Ground-state phase diagram of the Ising model on the ABC-stacked kagome lattice

The infinite ABC-stacked kagome lattice has sites (3,0,0), (1,1,0), (0,1,1), repeated with periods (2,0,1), (0,2,−1) and (−2,2,1), with metric R² = x² + xy + y² + 4z². Each site has a spin σ = ±1, and H = Σ J σᵢσⱼ, counting each pair once, with couplings labelled by symmetry class.

class | R² | example | pairs per site
1 | 3 | (3,0,0) to (1,1,0) | 2
2 | 5 | (1,1,0) to (0,1,1) | 2
3′ | 8 | (0,3,0) to (0,1,1) | 1
4 | 9 | (3,0,0) to (0,3,0) | 2

Bound the ground-state energy per site, E₀, for all real J₁, J₂, J₃′ and J₄.

With spatial averages C = ⟨σᵢσⱼ⟩, the energy per site is E = 2J₁C₁ + 2J₂C₂ + J₃′C₃′ + 2J₄C₄. An inequality that holds in every state of a small cluster can be averaged over all the cluster's symmetry images. That makes it a linear constraint on these moments in any configuration, periodic or not. Below, a, b, c, … are the values on a cluster's sites, in order, and brackets give the classes of their pairs.

On the triangle a (3,0,0), b (1,1,0), c (0,3,0) [ab, bc in class 1; ac in 4], ⟨(a−b+c)²⟩ = 3 − 4C₁ + 2C₄ ≥ 1, as the sum is odd, so L₁ = 1 − 2C₁ + C₄ ≥ 0.
On the right triangle a (1,1,0), b (0,3,0), c (0,1,1) [ab in 1; ac in 2; bc in 3′], (b+c−a)² ≥ 1 gives L₂ = 1 − C₁ − C₂ + C₃′ ≥ 0.
On the sites of L₂, (a−b+c)² ≥ 1 gives L₃ = 1 − C₁ + C₂ − C₃′ ≥ 0.
On (1,−2,0), (−2,1,0), (1,1,0) [all pairs in class 4], (a+b+c)² ≥ 1 gives L₄ = 1 + 3C₄ ≥ 0.
On (1,1,0), (0,1,1), (1,2,1) [bc in 1; ab, ac in 2], (b+c−a)² ≥ 1 gives L₅ = 1 + C₁ − 2C₂ ≥ 0.
On the sites of L₅, (a+b+c)² ≥ 1 gives L₆ = 1 + C₁ + 2C₂ ≥ 0.
On (2,−1,0), (3,0,0), (1,1,0) [all pairs in class 1], (a+b+c)² ≥ 1 gives L₇ = 1 + 3C₁ ≥ 0.
On the tetrahedron a (3,1,1), b (3,0,0), c (0,3,0), d (0,1,1) [ab in 2; cd in 3′; bc, da in 4], one of a = b, b = c, c ≠ d, d = a must fail. Their failure rates obey (1 − C₂)/2 + 2(1 − C₄)/2 + (1 + C₃′)/2 ≥ 1, or L₈ = 2 − C₂ + C₃′ − 2C₄ ≥ 0.
On the tetrahedron a (0,3,0), b (0,1,1), c (3,1,1), d (3,0,0) [cd in 2; ab in 3′; bc, da in 4], one of a = b, b = c, c ≠ d, d = a must fail. Their failure rates obey (1 − C₃′)/2 + 2(1 − C₄)/2 + (1 + C₂)/2 ≥ 1, or L₉ = 2 + C₂ − C₃′ − 2C₄ ≥ 0.
On a (1,1,0), b (−1,2,0), c (0,3,0), d (0,1,1), e (1,2,1) [ab, ac, bc, de in 1; ad, ae, bd, ce in 2; be, cd in 3′], ⟨(a+b+c−d−e)²⟩ = 5 + 8C₁ − 8C₂ − 4C₃′ ≥ 1, so L₁₀ = 1 + 2C₁ − 2C₂ − C₃′ ≥ 0.
On the sites of L₁₀, ⟨(a+b+c+d+e)²⟩ = 5 + 8C₁ + 8C₂ + 4C₃′ ≥ 1, so L₁₁ = 1 + 2C₁ + 2C₂ + C₃′ ≥ 0.

These enclose a polytope with 18 vertices. As E is linear, its least value at a vertex bounds E₀ from below.

vertex | k with Lₖ = 0 | C₁ | C₂ | C₃′ | C₄ | E
I | 1, 2, 3, 5, 8, 9, 10 | 1 | 1 | 1 | 1 | 2J₁ + 2J₂ + J₃′ + 2J₄
II | 3, 4, 6, 7, 10 | −1/3 | −1/3 | 1 | −1/3 | (3J₃′ − 2J₁ − 2J₂ − 2J₄)/3
III | 1, 2, 3, 6, 8, 9, 11 | 1 | −1 | −1 | 1 | 2J₁ − 2J₂ − J₃′ + 2J₄
IV | 1, 3, 4, 10 | 1/3 | 1/3 | 1 | −1/3 | (2J₁ + 2J₂ + 3J₃′ − 2J₄)/3
V | 4, 5, 7, 10 | −1/3 | 1/3 | −1/3 | −1/3 | (2J₂ − 2J₁ − J₃′ − 2J₄)/3
VI | 2, 4, 5, 7, 11 | −1/3 | 1/3 | −1 | −1/3 | (2J₂ − 2J₁ − 3J₃′ − 2J₄)/3
VII | 3, 6, 7, 9, 10 | −1/3 | −1/3 | 1 | 1/3 | (3J₃′ + 2J₄ − 2J₁ − 2J₂)/3
VIII | 4, 6, 7, 11 | −1/3 | −1/3 | 1/3 | −1/3 | (J₃′ − 2J₁ − 2J₂ − 2J₄)/3
IX | 7, 8, 9, 10 | −1/3 | 1/9 | 1/9 | 1 | (2J₂ + J₃′ + 18J₄ − 6J₁)/9
X | 1, 2, 4, 5 | 1/3 | 2/3 | 0 | −1/3 | (2J₁ + 4J₂ − 2J₄)/3
XI | 1, 2, 4, 11 | 1/3 | −1/3 | −1 | −1/3 | (2J₁ − 2J₂ − 3J₃′ − 2J₄)/3
XII | 1, 3, 4, 6 | 1/3 | −2/3 | 0 | −1/3 | (2J₁ − 4J₂ − 2J₄)/3
XIII | 1, 4, 6, 11 | 1/3 | −2/3 | −1/3 | −1/3 | (2J₁ − 4J₂ − J₃′ − 2J₄)/3
XIV | 5, 7, 8, 10 | −1/3 | 1/3 | −1/3 | 2/3 | (2J₂ + 4J₄ − 2J₁ − J₃′)/3
XV | 2, 5, 7, 8, 11 | −1/3 | 1/3 | −1 | 1/3 | (2J₂ + 2J₄ − 2J₁ − 3J₃′)/3
XVI | 7, 8, 9, 11 | −1/3 | −1/9 | −1/9 | 1 | (18J₄ − 6J₁ − 2J₂ − J₃′)/9
XVII | 1, 4, 5, 10 | 1/3 | 2/3 | 1/3 | −1/3 | (2J₁ + 4J₂ + J₃′ − 2J₄)/3
XVIII | 6, 7, 9, 11 | −1/3 | −1/3 | 1/3 | 2/3 | (J₃′ + 4J₄ − 2J₁ − 2J₂)/3

Periodic structures realize these:
I: σ = +1 everywhere.
II: σ = +1 only where x + y ≡ 0 mod 2 (3-site cell).
III: σ = −1 only where z ≡ 0 mod 2 (6-site cell).
IV: σ = −1 only where x + 2y + 2z ≡ 1 mod 4 (6-site cell).
V: σ = +1 only at (1,1,0), (0,1,1), with periods (2,2,0), (−2,4,0), (0,2,2) (6-site cell).
VI: σ = −1 only where x + z ≡ 0 mod 2 (6-site cell).
VII: σ = +1 only where x + 2z ≡ 1 mod 4 (6-site cell).
VIII: σ = −1 only at (0,1,1), (1,2,1), (1,0,2), with periods (2,2,0), (−2,4,0), (0,2,2) (6-site cell).
IX: σ = +1 only where y ≡ 0 mod 3 (9-site cell).
X: σ = −1 only where 2x + y − z ≡ 0, 1 mod 4 (12-site cell).
XI: σ = −1 only at (2,−1,0), (3,0,0), (1,1,0), (−1,2,0), (0,3,0), (3,1,1), with periods (4,0,−1), (4,−4,1), (0,4,1) (12-site cell).
XII: σ = −1 only where 2x + y + z ≡ 0, 1 mod 4 (12-site cell).
XIII: σ = −1 only at (−1,−1,0), (1,1,0), (1,2,1), (0,−1,2), (1,0,2), (1,1,3), with periods (4,−4,1), (2,0,−2), (0,4,1) (12-site cell).
XIV: σ = +1 only where y + 4z ≡ 0, 2, 5 mod 8 (12-site cell).
XV: σ = −1 only at (2,−1,0), (1,1,0), (−1,2,0), (0,1,1), (3,1,1), (1,0,2), with periods (4,0,−1), (4,−4,1), (0,4,1) (12-site cell).
XVI: σ = −1 only where 2x − z ≡ 0, 1, 3 mod 6 (18-site cell).
XVII: σ = −1 only at (0,−1,−1), (0,−3,0), (1,−2,0), (−1,−1,0), (1,1,0), (1,−1,1), (−1,0,1), (0,1,1), (1,5,1), (0,−1,2), (1,0,2), (1,−2,3), with periods (2,0,−2), (4,0,2), (−4,8,0) (24-site cell).
XVIII: σ = −1 only at (1,−2,0), (−1,−1,0), (1,1,0), (0,3,0), (1,4,0), (0,1,1), (0,−1,2), (1,3,2), (1,−2,3), (1,1,3), (1,4,3), (0,1,4), with periods (2,0,−2), (4,0,2), (−4,8,0) (24-site cell).

As all 18 are realized, the bound is always exact. A realized vertex is a ground state wherever no adjacent vertex (in brackets) is lower, for example:
XVI: 3J₁ ≥ 2J₂ + J₃′ (III), 2J₂ + J₃′ ≥ 0 (IX), 2J₂ ≥ 2J₃′ + 3J₄ (XV), 2J₃′ ≥ 2J₂ + 3J₄ (XVIII).
XVII: 2J₁ + J₂ + J₃′ + 4J₄ ≥ 0 (I), J₃′ ≥ J₂ (IV), 2J₁ + J₂ + J₃′ ≤ 0 (V), J₃′ ≤ 0 (X).
XVIII: 4J₁ + J₄ ≥ 2J₂ + 2J₃′ (III), J₃′ ≥ J₄ (VII), J₄ ≤ 0 (VIII), 2J₂ + 3J₄ ≥ 2J₃′ (XVI).

The last table starts from the box in which each moment has its own range, and admits the Lₖ by cluster size. It counts the region's vertices and those that a structure realizes. The searches whose results were kept took 0.9 s.

inequalities | vertices | realized | relative volume
none | 16 | 2 | 12.3
up to 3 sites | 16 | 8 | 1.57
up to 4 sites | 18 | 10 | 1.33
up to 5 sites | 18 | 18 | 1.00